Is there a gap in a chain of 4 species with biased exchange?

Each site of an infinite chain has the states |0⟩, |1⟩, |2⟩, |3⟩, and H = Σhᵢ, where hᵢ acts on 2 consecutive sites as P₁ + P₂ + P₃ + P₄ + P₅ + (1/2)P₆, with orthogonal projectors on
P₁: 2|01⟩ − 3|10⟩
P₂: |02⟩ − 3|20⟩
P₃: |03⟩ − 4|30⟩
P₄: |12⟩ − 2|21⟩
P₅: |13⟩ − 4|31⟩
P₆: the span of |11⟩, |22⟩, |33⟩
Bound Δ, the infimum of the positive spectrum over all finite defects and domain walls between zero-energy states.

All bounds are rounded outwards (lower ones down, upper ones up). The factor after “at least” comes from the printed bounds, and is rounded down.

The moves conserve the counts N(1), N(2) and N(3). Up to period 3, the repeating patterns on which no term acts are 0 and 23.

Upper bounds. H maps a finite defect in such patterns only to other shapes and positions of it, and any positive level among these is at least Δ (z is the Bloch phase per step, tried at ±1). A search of hundreds of defects for low levels gave these examples:
- …000 3 000… only hops, in steps of 1. On it 17H = 17 − 4z − 4z⁻¹. At z = 1 this is 9/17.
- …000 2 000… only hops, in steps of 1. On it 10H = 10 − 3z − 3z⁻¹. At z = 1 this is 2/5.
- …000 1 000… only hops, in steps of 1. On it 13H = 13 − 6z − 6z⁻¹. At z = 1 this is 1/13.

On 3 sites, h₁+h₂ splits the strings on which it acts into connected classes. Those with the lowest nonzero levels are:
001 010 100: [[4,−6,0], [−6,13,−6], [0,−6,9]]/13, eigenvalues 0, 7/13, 19/13
011 101 110: [[21,−12,0], [−12,26,−12], [0,−12,31]]/26, characteristic polynomial (x − 1)(676x² − 1352x + 363), eigenvalues (26 − √313)/26, 1, (26 + √313)/26
022 202 220: [[6,−3,0], [−3,10,−3], [0,−3,14]]/10, characteristic polynomial (x − 1)(50x² − 100x + 33), eigenvalues (10 − √34)/10, 1, (10 + √34)/10
033 303 330 (and 2 more with this spectrum): [[19,−8,0], [−8,34,−8], [0,−8,49]]/34, characteristic polynomial (x − 1)(1156x² − 2312x + 803), eigenvalues (34 − √353)/34, 1, (34 + √353)/34
112 121 211 (and 1 more with this spectrum): [[7,−4,0], [−4,10,−4], [0,−4,13]]/10, characteristic polynomial (x − 1)(100x² − 200x + 59), eigenvalues (10 − √41)/10, 1, (10 + √41)/10
132 312 321: [[5,−20,0], [−20,97,−34], [0,−34,68]]/85, characteristic polynomial x(85x² − 170x + 69), eigenvalues 0, (85 − 4√85)/85, (85 + 4√85)/85
223 (and 3 more with this spectrum): 1/2

Lower bounds. Let εₘ be the least nonzero level of m consecutive terms with open ends. Terms more than 1 apart commute, so their products are ≥ 0, and ‖h‖ ≤ 1. Squaring the block and adding its translates, as Knabe did, then gives Δ ≥ (mεₘ − 1)/(m − 1), which no length below makes positive. Gosset and Mozgunov's weights j(m + 1 − j) on the terms give (35/32)(ε₅ − 1/7) at m = 5. A semidefinite program also finds a γ for which H² − γH splits into positive m-term pieces and positive distant products, so Δ ≥ γ.
m | largest matrix | εₘ ≥ | in the class of | Gosset–Mozgunov | unknowns in the program | γ | seconds
2 | 6 | 0.3195 | 011 | none | 8 | 0.0769230 | 0.05
3 | 12 | 0.2351 | 0011 | none | – | not run | 0.03
4 | 30 | 0.1886 | 00011 | none | – | not run | 0.07
5 | 90 | 0.1601 | 000011 | 0.0188 | – | not run | 0.2

A short certificate, checked exactly, is M = {h₁,h₂} + ΣᵢΣ_P aᵢ(P) g(P) Pᵢ ≥ 0, where h = Σg(P) P:
projector | g | a₁, a₂ | g − Σa
P₁ | 1 | 6/13, 6/13 | 1/13
P₂, P₃, P₅ | 1 | 1/2, 11/26 | 1/13
P₄ | 1 | 1/3, 23/39 | 1/13
P₆ | 1/2 | 1/7, 51/182 | 1/13
The anticommutators have total weight 1 at distance 1, as in H², and farther terms commute and have products ≥ 0. So the translates of M add up to at most H² − (1/13)H, and Δ ≥ 1/13. On the tightest classes of connected states on which a term acts, M is
001 010 100: [[24,−60,36], [−60,150,−90], [36,−90,54]]/169, eigenvalues 0 (×2), 228/169
002 020 200: [[55,−204,117], [−204,794,−546], [117,−546,585]]/1300, characteristic polynomial x(65000x² − 71700x + 7189), eigenvalues 0, 0.112, 0.992
011 101 110: [[2791,−2772,1008], [−2772,4200,−3612], [1008,−3612,5126]]/4732, eigenvalues 0.00168, 0.580, 1.98
012 021 102 120 201 210: eigenvalues 0, 0.0767, 0.117, 1.04, 1.13, …
022 202 220: [[2640,−3003,819], [−3003,6118,−4977], [819,−4977,12305]]/9100, eigenvalues 0.0601, 0.556, 1.70
032 302 320: [[130,−624,312], [−624,3099,−1809], [312,−1809,1683]]/4420, eigenvalues 0, 0.106, 1.01
033 303 330 (and 1 more with this spectrum): eigenvalues 0.0845, 0.540, 1.62
112 121 211: eigenvalues 0.00168, 0.605, 1.85
113 131 311: eigenvalues 0.0295, 0.477, 1.74
122 212 221: eigenvalues 0.00503, 0.517, 1.93
123 213 231: [[442,−1040,624], [−1040,2557,−1908], [624,−1908,2640]]/6630, eigenvalues 0, 0.123, 0.727
132 312 321: [[195,−1092,624], [−1092,6398,−4060], [624,−4060,3128]]/6630, eigenvalues 0, 0.0616, 1.40
223 (and 1 more with this spectrum): 1/14
233 (and 1 more with this spectrum): 51/364

The certificate meets the last defect's level, so Δ = 1/13 exactly. The level ε₅ exceeds Δ by a factor of at least 2.0.